A spin-8 Bose gas with collision energies 1, 0, 6, 8, 6, 7, 5, 0, 9: bounds for all particle numbers

N bosons of spin f = 8 share one spatial mode, so each has 17 states. With n_F the number of pairs of total spin F = 0, 2, 4, 6, 8, 10, 12, 14, 16,
H = n₀ + 6 n₄ + 8 n₆ + 6 n₈ + 7 n₁₀ + 5 n₁₂ + 9 n₁₆.
Bound the ground-state energy E_N for every N, and the energy per pair e = lim 2E_N/N².

Bounds are rounded outwards (lower ones down, upper ones up), and the certificate's constant and x_F terms down. Gaps and percentages come from the printed numbers, and pair fractions are rounded to sum to 1.

The energy per pair is linear in the fractions x_F of pairs with each F, and any condensate bounds it from above. In one Zeeman state the x_F are squared Clebsch–Gordan coefficients, and the energies are about 9 for |8⟩, 4.645 for |7⟩, 5.347 for |6⟩, 5.958 for |5⟩, 5.926 for |4⟩, 6.315 for |3⟩, 6.155 for |2⟩, 5.458 for |1⟩ and 5.381 for |0⟩. The lowest has x = (0, 0, 0, 0, 0, 0, 0, 15/31, 16/31). Among all superpositions of two Zeeman states, the following have the two lowest interior minima. The state √p |7⟩ + √(1 − p) |1⟩ has at most (144/31) p² + 5.4584 (1 − p)² + 7.5771 p(1 − p), which is at most 4.355 at p = 0.661. The state √p |8⟩ + √(1 − p) |4⟩ has at most 9 p² + 5.9263 (1 − p)² + 3.3546 p(1 − p), which is at most 4.367 at p = 0.367. Varying all 17 amplitudes gives e ≤ 4.305, with x ≈ (0.00001, 0.03013, 0.00613, 0.00690, 0.13830, 0.10717, 0.10759, 0.37105, 0.23272).

For k = 1, …, 16, the rank-k multipole's square, N + 2 Σ R_k(F) n_F with the 6j symbol R_k(F) = 17{8 8 F; 8 8 k}, isn't negative. So G_k = Σ R_k(F) x_F ≥ −1/(N − 1), which tends to 0. Minimizing over the x_F under such conditions bounds e from below. Start from e ≥ 0 at x₂ = 1, and each time impose the violated one that gains most. Only the closest runners-up are named, and bounds come from the unrounded minima.
1. G₃ = (−1596 x₀ − 1211 x₂ − 469 x₄ + 301 x₆ + 714 x₈ + 505 x₁₀ − 231 x₁₂ − 735 x₁₄ + 784 x₁₆)/1596 is −0.759 there. Imposing G₃ ≥ 0 gives e ≥ 3.043, at x₈ = 35/69 and x₁₄ = 34/69. In its place, G₁ (which was −0.96) would give no gain, G₅ (which was −0.44) would give no gain and G₇ (which was −0.054) would give no gain.
2. G₄ = (8892 x₀ + 5421 x₂ − 217 x₄ − 3759 x₆ − 2466 x₈ + 1885 x₁₀ + 3081 x₁₂ − 2535 x₁₄ + 2704 x₁₆)/8892 is −0.281 there. Imposing G₄ ≥ 0 gives e ≥ 3.661, at x₂ ≈ 0.313, x₈ ≈ 0.610 and x₁₄ ≈ 0.077. In its place, G₁₁ (which was −0.15) would give 3.582, G₂ (which was −0.16) would give 3.330 and G₅ (which was −0.027) would give 3.264.
3. G₅ = (−65208 x₀ − 28457 x₂ + 18326 x₄ + 24409 x₆ − 8844 x₈ − 21593 x₁₀ + 14586 x₁₂ + 5577 x₁₄ + 10816 x₁₆)/65208 is −0.213 there. Imposing G₅ ≥ 0 gives e ≥ 4.099, at x₂ ≈ 0.11554, x₈ ≈ 0.22501, x₁₄ ≈ 0.35401 and x₁₆ ≈ 0.30544. In its place, G₁ (which was −0.57) would give 3.980.
4. G₁₂ ≈ x₀ − 0.4939 x₂ + 0.3465 x₄ − 0.2138 x₆ − 0.008 x₈ + 0.343 x₁₀ + 0.0961 x₁₂ + 0.0055 x₁₄ + 4×10⁻⁵ x₁₆ is −0.0569 there. Imposing G₁₂ ≥ 0 gives e ≥ 4.156, at x₂ ≈ 0.0706, x₈ ≈ 0.1404, x₁₀ ≈ 0.0985, x₁₄ ≈ 0.3988 and x₁₆ ≈ 0.2917. In its place, G₁₁ (which was −0.0067) would give 4.111.
5. G₁₀ ≈ x₀ − 0.4232 x₂ + 0.212 x₄ − 0.0932 x₆ + 0.0551 x₈ − 0.1218 x₁₀ + 0.343 x₁₂ + 0.0667 x₁₄ + 0.0009 x₁₆ is −0.0073 there. Imposing G₁₀ ≥ 0 gives e ≥ 4.158, at x₂ ≈ 0.071, x₈ ≈ 0.156, x₁₀ ≈ 0.094, x₁₂ ≈ 0.019, x₁₄ ≈ 0.386 and x₁₆ ≈ 0.274.
All 16 now hold. As Σ x_F = 1,
x₀ + 6 x₄ + 8 x₆ + 6 x₈ + 7 x₁₀ + 5 x₁₂ + 9 x₁₆ ≥ 4.1582 + 6.957 G₃ + 3.869 G₄ + 1.491 G₅ + 0.9958 G₁₂ + 0.2286 G₁₀ + 0.1964 x₀ + 3.168 x₄ + 3.8413 x₆,
so for every N, 4.1582 N(N − 1) − 13.5414 N ≤ 2E_N ≤ 4.305 N(N − 1). This certificate is rounded.

Unrounded, the best condensate has, for k ≤ 8, G₁ ≈ 0.25, G₂ ≈ 0.011, G₃ ≈ 0.00028, G₄ ≈ 0.0019, G₅ ≈ 0.031, G₆ ≈ 0.17, G₇ ≈ 0.13, G₈ ≈ 0.082. With its energy rounded up to 4.305, the excess of 0.1468 over 4.1582 comes from the certificate's terms (multiplier times value in the unrounded state), led by 1.491·0.0313 for G₅ (32%), 0.9958·0.0338 for G₁₂ (23%), 3.8413·0.00690 for x₆ (18%), 3.168·0.00613 for x₄ (13%) and 0.2286·0.0444 for G₁₀ (7%).

Any q of the bosons have at least the q-particle ground energy, so that energy per pair also bounds e. It can be taken for the plain H, or after subtracting the best multiples of the G_k.
q | levels | e ≥, plain | e ≥, with G_k | gap | time
2 | 9 | 0.000 | 4.158 | 13% | 3 ms
3 | 41 | 1.938 | 4.159 | 13% | 0.3 s
4 | 177 | 2.545 | 4.163 | 13% | 1 s
Gaps are shares of 830/153 − 4.305, the gain over the mean pair energy. So 4.163 ≤ e ≤ 4.305, with the lower bound from the row q = 4, whose own certificate isn't printed. With the energy capped at that upper bound, the linear program proves that the optimal condensate has x₀ ≤ 0.021 and a spin per boson, √(72 G₁), of at most 6.42.

At finite N, the bounds on E_N are:
N | ≥ (same certificate) | ≥ (linear program at this N) | ≤ (diagonalization) | ≤ (condensate)
4 | −2.2 | 5.0 | 15.3 | 25.9
5 | 7.7 | 14.6 | 30.1 | 43.1
6 | 21.7 | 28.5 | 48.5 | 64.6
8 | 62.2 | 67.4 | 98.0 | 120.6